Moments of a positive wave function for a quartic-plus-sextic potential in two dimensions

(a) A particle in two dimensions has H = −∇² + V with V = r⁶ + r⁴ (ħ²/2m = 1). E₀ is its lowest energy with angular momentum ℓ = 1. Enclose E₀ by the method of Handy and Bessis, with no trial state.
(b) As in (a), with V = r⁶ + 2r⁴.
(c) As in (a), with V = r⁶ + 4r⁴.

Bounds are rounded outwards (lower ones down, upper ones up). Gaps and percentages come from the rounded numbers as printed.

(a) Writing ψ = re^(iθ)f(r) makes f a radial function in 4 dimensions, with ∇²f = f″ + 3f′/r and weight r³.

The lowest eigenfunction f is positive, so μₙ = (r²ⁿ e^(−r⁴/4 − r²/4), f) are moments of a positive measure; set μ₀ = 1. Moving H onto the test function gives Eμₙ = (H(r²ⁿ e^(−r⁴/4 − r²/4)), f), which fixes each next moment.

Eμ₀ = 2μ₀ + 23μ₁/4 gives μ₁ = (4E − 8)/23. Now μ₁ ≥ 0, that is E ≥ 2.

Eμ₁ = −8μ₀ + 4μ₁ + 39μ₂/4 gives μ₂ = (16E² − 96E + 864)/897. By Cauchy–Schwarz, μ₀μ₂ − μ₁² ≥ 0, that is −8E² + 9E + 543 ≥ 0. Its real zeros are near −7.70 and 8.820. It is negative for E ≥ 8.9, so E₀ < 8.9.

Eμ₂ = −24μ₁ + 6μ₂ + 55μ₃/4 gives μ₃ = (64E³ − 768E² + 20736E − 50688)/49335. By Cauchy–Schwarz, μ₁μ₃ − μ₂² ≥ 0, that is −8E⁴ + 57E³ + 2826E² − 10260E − 49302 ≥ 0. Its real zeros are near −16.9, −2.81, 6.3052 and 20.6. It is negative on [2, 6.3], so E₀ > 6.3.

So 6.30 ≤ E₀ ≤ 8.90, a gap of 36% of the height above the bottom of the well. Numerically (uncertified) E₀ ≈ 7.248. On the same scale the lower bounds 2.00 and 6.30 miss it by 72% and 13%, and the upper by 23%.

(b) The lowest eigenfunction f is positive, so μₙ = (r²ⁿ e^(−r⁴/4 − r²/2), f) are moments of a positive measure; set μ₀ = 1. Moving H onto the test function gives Eμₙ = (H(r²ⁿ e^(−r⁴/4 − r²/2)), f), which fixes each next moment.

Eμ₀ = 4μ₀ + 5μ₁ gives μ₁ = (E − 4)/5. Now μ₁ ≥ 0, that is E ≥ 4.

Eμ₁ = −8μ₀ + 8μ₁ + 9μ₂ gives μ₂ = (E² − 12E + 72)/45. By Cauchy–Schwarz, μ₀μ₂ − μ₁² ≥ 0, that is −E² + 3E + 54 ≥ 0. Its real zeros are near −6.00 and 9.0000. It is negative for E ≥ 9.01, so E₀ < 9.01.

Eμ₂ = −24μ₁ + 12μ₂ + 13μ₃ gives μ₃ = (E³ − 24E² + 432E − 1728)/585. By Cauchy–Schwarz, μ₁μ₃ − μ₂² ≥ 0, that is −E⁴ + 15E³ + 252E² − 2160E − 1296 ≥ 0. Its real zeros are near −13.9, −0.564, 7.5633 and 21.9. It is negative on [4, 7.56], so E₀ > 7.56.

Eμ₃ = −48μ₂ + 16μ₃ + 17μ₄ gives μ₄ = (E⁴ − 40E³ + 1440E² − 16128E + 72576)/9945. By Cauchy–Schwarz, μ₂μ₄ − μ₃² ≥ 0, that is −E⁶ + 35E⁵ + 354E⁴ − 15120E³ + 56160E² − 259200E + 4292352 ≥ 0. Its real zeros are near −21.6, 8.3914, 18.4 and 33.5. It is negative on [8.4, 9.01], so E₀ < 8.4.

So 7.56 ≤ E₀ ≤ 8.40, a gap of 10% of the height above the bottom of the well. Numerically (uncertified) E₀ ≈ 8.036. On the same scale the lower bounds 4.00 and 7.56 miss it by 50% and 5.9%, and the upper bounds 9.01 and 8.40 by 12% and 4.5%.

(c) The lowest eigenfunction f is positive, so μₙ = (r²ⁿ e^(−r⁴/4 − r²), f) are moments of a positive measure; set μ₀ = 1. Moving H onto the test function gives Eμₙ = (H(r²ⁿ e^(−r⁴/4 − r²)), f), which fixes each next moment.

Eμ₀ = 8μ₀ + 2μ₁ gives μ₁ = (E − 8)/2. Now μ₁ ≥ 0, that is E ≥ 8.

Eμ₁ = −8μ₀ + 16μ₁ + 6μ₂ gives μ₂ = (E² − 24E + 144)/12. By Cauchy–Schwarz, μ₀μ₂ − μ₁² ≥ 0, that is −E² + 12E − 24 ≥ 0. Its real zeros are near 2.54 and 9.4641. It is negative for E ≥ 9.47, so E₀ < 9.47.

Eμ₂ = −24μ₁ + 24μ₂ + 10μ₃ gives μ₃ = (E³ − 48E² + 864E − 4608)/120. By Cauchy–Schwarz, μ₁μ₃ − μ₂² ≥ 0, that is −E⁴ + 36E³ − 288E² + 3456 ≥ 0. Its real zeros are near −2.93, 5.20, 9.26948 and 24.5. It is negative on [8, 9.269], so E₀ > 9.269.

Eμ₃ = −48μ₂ + 32μ₃ + 14μ₄ gives μ₄ = (E⁴ − 80E³ + 2880E² − 43776E + 216576)/1680. By Cauchy–Schwarz, μ₂μ₄ − μ₃² ≥ 0, that is −E⁶ + 76E⁵ − 1752E⁴ + 11520E³ + 43776E² − 884736E + 3649536 ≥ 0. Its real zeros are near −7.58, 9.32799, 24.1 and 39.2. It is negative on [9.328, 9.47], so E₀ < 9.328.

So 9.269 ≤ E₀ ≤ 9.328, a gap of 0.63% of the height above the bottom of the well. Numerically (uncertified) E₀ ≈ 9.3129. On the same scale the lower bounds 8.000 and 9.269 miss it by 14% and 0.47%, and the upper bounds 9.470 and 9.328 by 1.7% and 0.16%.